Sums of squares for a spin-½ chain with XXZ, ZXX, XX and Z terms

Each site n ∈ ℤ has a spin ½, with Pauli matrices Xₙ, Yₙ, Zₙ, and

H = Σₙ [XₙXₙ₊₁Zₙ₊₂ + ZₙXₙ₊₁Xₙ₊₂ − 0.25 XₙXₙ₊₁ + 2 Zₙ].

Bound the ground-state energy per site, e, by writing H as a constant plus squares.

Bounds are rounded outwards (lower ones down, upper ones up), but values after ≈ are rounded to the nearest. Gaps come from the printed numbers.

Term by term, e ≥ −4.25. Anticommuting terms do better, with a term shared among its translates where that helps: (X₁X₂Z₃ − 0.25X₂X₃ + 2Z₂)² = 5.0625 and ((1/3)Z₁X₂X₃ + (1/3)Z₂X₃X₄ + (1/3)Z₃X₄X₅)² = 1/3, so e ≥ −2.25 − √(1/3) ≥ −2.828.

A square A†A has a nonnegative mean, and a Pauli string's lies in [−1, 1]. Write ≃ for equality once summed over translates.
A = 6 + 5Z₂ − X₂X₃ + 4X₁X₂Z₃ has A†A = 78 + 60Z₂ − 12X₂X₃ + 48X₁X₂Z₃ ≃ 78 + 60Z₁ − 12X₁X₂ + 48X₁X₂Z₃.
B = 4 + 3Z₃ + 2Z₁X₂X₃ + 2Z₂X₃X₄ has B†B = 33 + 24Z₃ + 16Z₁X₂X₃ + 16Z₂X₃X₄ ≃ 33 + 24Z₁ + 32Z₁X₂X₃.
The summand of H is then ≃ (1/48) A†A + (1/32) B†B − 85/32, so e ≥ −85/32 ≈ −2.6563.

A better choice:
C = 7 + 6Z₃ − X₂X₃ + 2Z₁X₂X₃ + 3Z₂X₃X₄ has C†C = 99 − 4Z₁ + 84Z₃ − 14X₂X₃ + 28Z₁X₂X₃ + 42Z₂X₃X₄ ≃ 99 + 80Z₁ − 14X₁X₂ + 70Z₁X₂X₃.
D = 7 + 5Z₃ − X₃X₄ + X₁X₂Z₃ + 3X₂X₃Z₄ + 2X₃X₄Z₅ has D†D = 89 + 70Z₃ − 4Z₅ + 10X₁X₂ − 14X₃X₄ + 14X₁X₂Z₃ + 42X₂X₃Z₄ + 28X₃X₄Z₅ ≃ 89 + 66Z₁ − 4X₁X₂ + 84X₁X₂Z₃.
The summand of H is then ≃ (1/70) C†C + (1/84) D†D − 1039/420 + (1/14) Z₁ − (1/420) X₁X₂, so e ≥ −1039/420 − 1/14 − 1/420 = −107/42 ≈ −2.5476.

Matrix-product states of bond dimension χ give e ≤ −2.466 (χ = 2), −2.48960 (χ = 4) and −2.48995 (χ = 8 to 32). From its unrounded means, the best has ⟨C†C⟩ = 1.5 and ⟨D†D⟩ = 1.978. With their weights these contribute 0.0214 + 0.0235 = 0.0449 to its excess of about 0.0577 over −107/42, and the leftover strings the rest. The best product state found has −2.26888, which puts the correlation energy at about 0.22107. Gaps to −2.48995 below are fractions of that.

A semidefinite program finds the best squares built from all strings, of limited length, in a window of sites, with leftover terms of H bounded by their size:

most factors | most sites spanned | window | strings | e ≥ | gap | time
1 | 1 | 4 | 13 | −4.008 | 687% | 0.02 s
1 | 1 | 12 | 37 | −4.008 | 687% | 0.03 s
2 | 2 | 4 | 40 | −2.538 | 22% | 0.03 s
2 | 2 | 10 | 112 | −2.509 | 8.6% | 0.1 s
2 | 3 | 6 | 100 | −2.4976 | 3.5% | 0.1 s
3 | 3 | 4 | 112 | −2.538 | 22% | 0.08 s
3 | 3 | 6 | 208 | −2.49085 | 0.41% | 0.7 s
2 | 3 | 10 | 184 | −2.4954 | 2.5% | 0.5 s
3 | 3 | 8 | 304 | −2.49018 | 0.10% | 4 s
3 | 4 | 6 | 397 | −2.49031 | 0.16% | 3 s

So −2.49018 ≤ e ≤ −2.48995. The lower bound comes from the row (3, 3, 8), by a separate certificate that is not printed.

uncertified mean | best row's optimum | trial state
XₙXₙ₊₁Zₙ₊₂ | −0.356 | −0.356
ZₙXₙ₊₁Xₙ₊₂ | −0.356 | −0.356
XₙXₙ₊₁ | 0.366 | 0.365
Zₙ | −0.843 | −0.843